A one-dimensional cluster A₃BC with contact forces

The real line holds three bosons A of mass 5, one particle B of mass 5 and one particle C of mass 1. H = Σpᵢ²/2mᵢ + Σgᵢⱼδ(xᵢ − xⱼ) over ten pairs (ħ = 1), where g(AA) = −1, g(AB) = −1, g(AC) = −2 and g(BC) = −1. Is A₃BC stable, and where is the bottom E of its spectrum?

Decimal bounds, including those on the margin of stability, are rounded outwards (lower ones down, upper ones up). Percentages come from the printed bounds.

A pair of reduced mass μ has the cusp exp(−κ|x|), with κ = −μg: κ(AA) = 1 × 5/2 = 5/2, κ(AB) = 1 × 5/2 = 5/2, κ(AC) = 2 × 5/6 = 5/3 and κ(BC) = 1 × 5/6 = 5/6. So A₂ is bound at −½ × 5/2 × 1 = −5/4, AB is bound at −½ × 5/2 × 1 = −5/4, AC is bound at −½ × 5/3 × 2 = −5/3 and BC is bound at −½ × 5/6 × 1 = −5/12.

Hall–Post: the internal kinetic energy is the sum of the pairs' relative ones with weights (mᵢ + mⱼ)/21, and each weight divides that pair's energy. That gives E ≥ −3 × (5/4)/(10/21) − 3 × (5/4)/(10/21) − 3 × (5/3)/(2/7) − (5/12)/(2/7) = −833/24 ≥ −34.7084.

Barta: E is at least the least Hψ/ψ of any positive ψ. The product ψ of the ten cusps cancels every δ, and decays in each gap at the rate a = Σκ of the pairs spanning it. With vᵢ = −∂ᵢ ln ψ/mᵢ, the ten orderings up to reflection have
ordering | a | v | Hψ/ψ = −Σ½mv² | probability, rounded to sum to 1
AAABC | 55/6, 40/3, 25/2, 35/6 | −11/6, −5/6, 1/6, 4/3, 35/6 | −95/3 | 0.1147
AAACB | 55/6, 40/3, 25/2, 25/3 | −11/6, −5/6, 1/6, 25/6, 5/3 | −155/6 | 0.0803
AABAC | 55/6, 40/3, 35/3, 35/6 | −11/6, −5/6, 1/3, 7/6, 35/6 | −185/6 | 0.1229
AABCA | 55/6, 40/3, 35/3, 55/6 | −11/6, −5/6, 1/3, 5/2, 11/6 | −395/18 | 0.0782
AACAB | 55/6, 40/3, 25/2, 25/3 | −11/6, −5/6, 5/6, 5/6, 5/3 | −115/6 | 0.0803
AACBA | 55/6, 40/3, 25/2, 55/6 | −11/6, −5/6, 5/6, 2/3, 11/6 | −20 | 0.0730
ABAAC | 55/6, 25/2, 35/3, 35/6 | −11/6, −2/3, 1/6, 7/6, 35/6 | −30 | 0.1311
ABACA | 55/6, 25/2, 35/3, 55/6 | −11/6, −2/3, 1/6, 5/2, 11/6 | −190/9 | 0.0835
ACAAB | 55/6, 35/3, 25/2, 25/3 | −11/6, −5/2, −1/6, 5/6, 5/3 | −365/18 | 0.0918
BAAAC | 25/3, 25/2, 35/3, 35/6 | −5/3, −5/6, 1/6, 7/6, 35/6 | −175/6 | 0.1442
The least value, in AAABC, proves E ≥ −95/3 ≥ −31.6667. The probabilities go as 1/Πa, and averaging with their unrounded values gives E ≤ −261515/10068 ≤ −25.9748.

The v need not be a gradient. Squaring ∂ᵢ + mᵢvᵢ proves E ≥ −max Σ½mv² whenever the separation speeds of two neighbours, before and after their exchange, add up to at least −2g: 2 for AA, 2 for AB, 4 for AC and 2 for BC. The optimum rounds to this, with v reversed and negated in mirror images.
ordering | v | Σ½mv²
AAABC | −1.77, −0.77, 0.23, 1.32, 5.02 | 26.40295
AAACB | −1.88, −0.88, 0.12, 3.61, 1.91 | 26.4443
AABAC | −1.78, −0.78, 0.31, 1.22, 5.09 | 26.3573
AABCA | −1.93, −0.93, 0.2, 2.11, 2.24 | 26.34455
AACAB | −2.08, −1.08, 0.61, 1.12, 1.93 | 26.3663
AACBA | −2.06, −1.06, 0.79, 0.88, 2.07 | 26.3783
ABAAC | −1.79, −0.69, 0.22, 1.22, 5.17 | 26.40695
ABACA | −1.95, −0.81, 0.06, 2.21, 2.26 | 26.36655
ACAAB | −2.28, −2.35, −0.04, 0.96, 1.82 | 26.34625
BAAAC | −1.69, −0.79, 0.21, 1.21, 5.28 | 26.4102
In BAAAC, for instance, BA has 0.9 + 1.1 = 2 with ABAAC, AA has 2 × 1 = 2 and AC has 4.07 − 0.07 = 4 with BAACA. Hence E ≥ −26.4443.

For an upper bound, let the rate in a gap depend freely on the two groups that it separates: a = 9.7 for A–A₂BC, 8.8 for B–A₃C, 5.2 for C–A₃B, 13.8 for A₂–ABC, 13.1 for AB–A₂C, 11.9 for AC–A₂B and 12.4 for BC–A₃.
ordering | probability | v | Σ½mv² | contacts Σga
AAABC | 0.1282 | −1.94, −0.82, 0.28, 1.44, 5.2 | 29.99 | −9.7 − 13.8 − 12.4 − 5.2 = −41.1
AAACB | 0.0757 | −1.94, −0.82, 0.28, 3.6, 1.76 | 25.51 | −9.7 − 13.8 − 24.8 − 8.8 = −57.1
AABAC | 0.1335 | −1.94, −0.82, 0.38, 1.34, 5.2 | 29.46 | −9.7 − 13.8 − 11.9 − 10.4 = −45.8
AABCA | 0.0716 | −1.94, −0.82, 0.38, 2.2, 1.94 | 23.28 | −9.7 − 13.8 − 11.9 − 19.4 = −54.8
AACAB | 0.0717 | −1.94, −0.82, 0.7, 0.86, 1.76 | 20.93 | −9.7 − 27.6 − 26.2 − 8.8 = −72.3
AACBA | 0.0650 | −1.94, −0.82, 0.7, 0.68, 1.94 | 21.90 | −9.7 − 27.6 − 13.1 − 9.7 = −60.1
ABAAC | 0.1407 | −1.94, −0.68, 0.24, 1.34, 5.2 | 28.72 | −9.7 − 13.1 − 11.9 − 10.4 = −45.1
ABACA | 0.0754 | −1.94, −0.68, 0.24, 2.2, 1.94 | 22.54 | −9.7 − 13.1 − 23.8 − 19.4 = −66
ACAAB | 0.0831 | −1.94, −2.2, −0.24, 0.86, 1.76 | 21.57 | −19.4 − 23.8 − 13.1 − 8.8 = −65.1
BAAAC | 0.1551 | −1.76, −0.86, 0.24, 1.34, 5.2 | 27.75 | −8.8 − 13.1 − 11.9 − 10.4 = −44.2
The unrounded entries give E ≤ −26.1735, and sums of 3, 8 and 24 such functions, with identical particles told apart and then symmetrized, give −26.1911, −26.2175 and −26.2254 (2.0 s).

Against E ≤ −26.2254, relative gaps are 32% for Hall–Post, 21% for Barta and 0.62% for the unrounded v, whose bound is −26.3868 (20 ms). Uncertified, the optimum's multipliers (and the trial state) give probability 0.159 (0.153) to BAAAC, 0.150 (0.142) to ABAAC and 0.145 (0.136) to AABAC, the trial state's three likeliest orderings, while ⟨δ⟩ is 4.81 (4.88) for AA, 4.71 (4.75) for AB, 3.51 (3.42) for AC and 3.17 (3.08) for BC.

The same bound on the fragments gives thresholds of at least −15.3922 for B + A₃C, at least −12.6106 for A + A₂BC, −25/2 for C + A₃B, at least −7.6564 for AB + A₂C, −20/3 for AC + A₂B, at least −5.5973 for A₂ + ABC and −65/12 for BC + A₃. So A₃BC is stable, by at least 10.8332, or about 41% of |E|.